Temple and Schur bounds for Cr₄ as a butterfly

All 4 sites are Cr³⁺ (s = 3/2). H = Σ J Sᵢ·Sⱼ over 5 bonds (model values, cm⁻¹):
J = 7 on 2–4
J = 6 on 1–2, 1–3, 1–4
J = 5 on 2–3
Bound E(S), the lowest energy of total spin S, and find the ground state's spin.

Bounds are rounded outwards (lower ones down, upper ones up), and the terms of Schur's sum are rounded up. Errors and differences come from the printed numbers.

With S(…) summing spins, H is H₀ = 6 S₁·S(3,4) + 6 S(1,3,4)·S₂ plus V = −S₂·S₃ + S₂·S₄. If S(3,4) and S(1,3,4) have spins a and b, H₀ has Kambe's levels ε = −3 a(a+1) + 3 S(S+1) − 22.5. Piece by piece,
  −S₂·S₃ ≥ −(3/2)×(3/2) = −2.25
  S₂·S₄ ≥ −(3/2)×(3/2 + 1) = −3.75
So V ≥ −2.25 − 3.75 = −6.

By Weyl, a sector's nth level is at least its nth ε − 6; ρ is this bound for n = 2. Its first Kambe state has ⟨H⟩ = η ≥ E, where each bond of V adds J × projection factors × the dot product of the groups it joins. V's squared elements w to other states follow from 6j symbols, and only nonzero ones are listed. Temple gives E ≥ η − Σw/(ρ − η) if η < ρ. The Schur complement gives E ≥ L if L < ρ and Σ w/(ε − 6 − L) ≤ η − L.

S = 0, 4 multiplets: (a, b) = (3, 3/2) at ε = −58.5, (2, 3/2) at −40.5, (1, 3/2) at −28.5, (0, 3/2) at −22.5.
  η = −58.5 − 1×(4/5)×(−15/4) + 1×(4/5)×(−15/4) = −58.5, and ρ = −46.5.
  To (2, 3/2) at −40.5: w = (−1 − 1)²×63/80 = 3.15
  Temple: E ≥ −58.5 − 3.15/12 ≥ −58.763.
  Schur: L = −58.757 works, as 3.15/12.257 ≤ 0.257 ≤ 0.257.

S = 1, 9 multiplets: (a, b) = (3, 3/2) at ε = −52.5, (3, 5/2) at −52.5, (2, 1/2) at −34.5, (2, 3/2) at −34.5, …
  η = −52.5 − 1×(4/5)×(−11/4) + 1×(4/5)×(−11/4) = −52.5. The lowest ε is degenerate, so Weyl's E ≥ −58.5 stands.

Diagonalization certifies −58.676444 ≤ E(0) ≤ −58.676443. Errors from that upper end, relative to η − E ≈ −58.5 + 58.676443 = 0.176443, with Schur and Ritz keeping the lowest Kambe states exactly:
  Weyl: ≥ −64.5 (3301%)
  Temple: ≥ −58.763 (49%)
  1 state: ≥ −58.757 (46%), ≤ −58.5 (100%)
  2 states: ≥ −58.67717 (0.41%), ≤ −58.6733 (1.8%)
  3 states: ≥ −58.676455 (<0.01%), ≤ −58.676388 (0.031%)
With the true second level, about −41.143, in place of ρ, Temple's formula would give −58.5 − 3.15/17.357 ≈ −58.6815, an error of 2.9%.

For other spins Weyl gives E(2) ≥ −46.5 from (3, 3/2), E(3) ≥ −28.5 from (3, 3/2), E(4) ≥ −4.5 from (3, 5/2), and no less for the rest. So S = 0 is lowest, by between −58.5 + 58.676443 = 0.176443 and −52.5 + 58.676444 = 6.176444 cm⁻¹.